An off-centre donor in a parabolic wire and a parallel magnetic field

The confinement has ω_x = 0.5 and ω_y = 0.5, and B = 2 lies along z. In effective atomic units and without spin, H = ½(p + A)² + 0.125(x − 0.5)² + 0.125y² − 1/r, with A = (−y, x, 0). Enclose E, the second level with even parity under z → −z, in the 3D continuum.

Bounds, including intermediate ones, are rounded outwards (lower ones down, upper ones up). Gaps and percentages come from the printed numbers.

Expanded, H = H₀ − 1/r with H₀ = ½p² + 0.625ρ² − 0.125x + L_z + 0.03125, where ρ² = x² + y². Its normal modes have Ω⁴ − 4.5Ω² + 0.0625 = 0, or Ω = 0.1180 and 2.118, and motion along z is free. So its spectrum in the sector starts at E₀ ≈ 1.118.

Giving 0.08p² to the attraction puts its level n = 2 at −0.125/0.16. Then H₀ − 0.08p² has Ω⁴ − 4.1Ω² + 0.0025 = 0, or Ω = 0.024695 and 2.0247; and a classical minimum of −0.1, so it's at least 0.9246. Together, E ≥ 0.1433.

To prove E ≥ ε, show that H − ε has at most one negative eigenvalue. For a share t of the kinetic energy, write H − ε = [t(p² + λ²)/2 − 1/r] + W. The bracket is diagonal in the Sturmians, which are Coulomb functions with the common exponent λ and ⟨1/r⟩ = 1. Its entries are tλn − 1, with n = radial nodes + ℓ + 1, so only the first few are negative. If W ≥ 0, then W ≥ WP(PWP)⁻¹PW for any projector P (Aronszajn), and with P on a few Sturmians that leaves a finite matrix.

Now P takes all Sturmians with n ≤ N. The upper bound is Rayleigh–Ritz's in the same shells, with its own λ, and both are checked in interval arithmetic.
N | functions | λ | t | lower | upper | gap/binding | seconds, given λ
2 | 4 | 2.7 | 0.151 | 0.37 | 0.92 | 1.1 | 0.02
3 | 10 | 2.7 | 0.132 | 0.50 | 0.79 | 0.58 | 0.02
5 | 35 | 2.7 | 0.12 | 0.573 | 0.649 | 0.15 | 0.02
7 | 84 | 2.7 | 0.113 | 0.604 | 0.6248 | 0.042 | 0.08
10 | 220 | 2.7 | 0.11 | 0.6163 | 0.61877 | 0.0049 | 0.2
14 | 560 | 3 | 0.094 | 0.61784 | 0.61805 | 4.2e-4 | 2
With E₀ ≈ 1.118034, the binding energy obeys 0.49998 ≤ E₀ − E ≤ 0.50020, and relative gaps use its lower end. The earlier lower bound falls short of the best upper one by 95% (shared kinetic energy).

Keeping only the lowest angular momenta, at N = 10 and the same λ, with t searched afresh:
max ℓ | its weight in ψ at N = 14 (uncertified) | lower | upper
0 | 0.0093 | −0.01 | 2.3
1 | 0.8048 | 0.522 | 0.75
2 | 0.0759 | 0.541 | 0.73
3 | 0.0824 | 0.591 | 0.647
4 | 0.0107 | 0.597 | 0.640

The best Ritz function's moments (uncertified) are ⟨1/r⟩ ≈ 0.746, ⟨x²⟩ ≈ 0.916, ⟨y²⟩ ≈ 0.777, ⟨z²⟩ ≈ 1.30, ⟨x⟩ ≈ 0.363 and ⟨L_z⟩ ≈ −1.09.

Other levels, bounded the same way:
sector | level | lower | upper | level − E ≥ | ≤
odd in z | 1 | 0.8176 | 0.8270 | 0.1995 | 0.2092
even in z | 1 | 0.08500 | 0.08501 | −0.53305 | −0.53283

Varying the offset, which leaves E₀ the same:
offset | binding at least | at most
0.05 | 0.50835 | 0.50876
0.3 | 0.50534 | 0.50586
0.5 | 0.49998 | 0.50020
0.65 | 0.49383 | 0.49477